Hydrogen in a spherical cavity: Temple and Lehmann bounds

In atomic units, H = −½∇² − 1/r acts in the 3D continuum region r < 5, with ψ = 0 at r = 5. Enclose E, the second level with ℓ = 0. Levels are counted within that sector.

Bounds, including intermediate ones, are rounded outwards (lower ones down, upper ones up). Gaps and percentages come from the printed numbers.

If E < ρ ≤ E₃, the third level, then (H − E)(H − ρ) ≥ 0. That gives Temple's E ≥ ⟨H⟩ − variance/(ρ − ⟨H⟩) whenever ⟨H⟩ < ρ. Removing the wall at r = 5 lowers every level, to the Coulomb level n = 3, so E₃ ≥ −1²/(2·3²) ≥ −0.05556. A share 0.53 of the kinetic energy holds −1/r above its level n = 1, −0.5/0.53. The other 0.47 sees the empty cavity, whose third level exceeds 1.776, so E₃ ≥ 0.47·1.776 − 0.5/0.53 ≥ −0.1087. The tangent 1/r ≤ (1/8)/r² + 2 turns the empty cavity's Bessel order 1/2 into 0. That function's third positive zero exceeds 8.653, so E₃ ≥ 8.653²/50 − 2 ≥ −0.5026. For a higher floor, a polynomial with two nodes whose local energy Hψ/ψ is proved to exceed 1.053 shows that E₃ does too. Rounding down, take ρ = 1.05.

Put r = 5x and write the radial function as f(x). On 0 < x < 1,
  Hf = [−x f″ − 2f′ − 10f]/(50x).
The measure is x² dx, and f needs f(1) = 0. The first three basis functions are
  f₁ = 1 − x,  Hf₁ = −(4/25)/x + 1/5
  f₂ = x − x²,  Hf₂ = −(1/25)/x − 2/25 + (1/5)x
  f₃ = x² − x³,  Hf₃ = −3/25 + (1/25)x + (1/5)x²
i, j | ⟨fᵢ, fⱼ⟩ | ⟨fᵢ, Hfⱼ⟩ | ⟨Hfᵢ, Hfⱼ⟩
1, 1 | 1/30 | −1/100 | 13/1875
1, 2 | 1/60 | −1/300 | 7/2500
2, 2 | 1/105 | −1/1500 | 1/625
1, 3 | 1/105 | −1/750 | 11/7500
2, 3 | 1/168 | 1/10500 | 1/750
3, 3 | 1/252 | 11/21000 | 197/131250

The 2×2 secular equation 125ε² + 20ε − 14 = 0 has roots −0.42409 and 0.26410 (rounded up), so E ≤ 0.26410. Lehmann's vector, which maximizes the Temple bound, is near
  f = f₁ − 3f₂ = 1 − 4x + 3x²,
  Hf = −(1/25)/x + 11/25 − (3/5)x,
with ⟨H⟩ = 21/100 ≈ 0.210 and variance 0.1939. Subtracting 0.1939/0.84 ≈ 0.231 gives E ≥ −0.021.
The 3×3 secular equation 31250ε³ − 30625ε² − 16100ε + 2856 = 0 has roots −0.48205, 0.14383 and 1.3183 (rounded up), so E ≤ 0.14383. Lehmann's vector is near
  f = 8f₁ − 29f₂ + 17f₃ = 8 − 37x + 46x² − 17x³,
  Hf = −(3/25)/x + 47/25 − (128/25)x + (17/5)x²,
with ⟨H⟩ = 2571/17500 ≈ 0.14691 and variance 0.007847. Subtracting 0.007847/0.9031 ≈ 0.00869 gives E ≥ 0.13822.

More polynomials close the gap, which is given relative to Δ = E₃ − E ≈ 0.912:
functions | Ritz upper | Temple with Ritz's vector | Lehmann lower | gap/Δ | seconds
2 | 0.27 | −0.06 | −0.02 | 0.32 | 0.003
3 | 0.1439 | 0.1292 | 0.1386 | 0.0058 | 0.003
4 | 0.141275 | 0.141041 | 0.141246 | 3.2e-5 | 0.004
5 | 0.1412561 | 0.1412180 | 0.1412528 | 3.6e-6 | 0.005
7 | 0.1412542040 | 0.1412541977 | 0.1412542021 | 2.1e-9 | 0.008

The lower bound that each floor gives, with three functions:
floor | ρ | Lehmann
free atom | −0.05556 | no bound
shared kinetic energy | −0.1087 | no bound
inverse-square tangent | −0.5026 | no bound
local energy | 1.053 | 0.13872
At ρ = 1.05, raising the lower bound from 0.1386 to 0.1412542021 closes 50% of the 3-function gap.

Local-energy bounds on the lowest level at four values of ℓ:
ℓ | lower | upper
0 | −0.49642 | −0.49641
1 | 0.00759 | 0.00760
2 | 0.32911 | 0.32912
3 | 0.66945 | 0.66946
So E lies above the lowest levels of ℓ = 0 and 1, and below every level of ℓ = 2 and 3.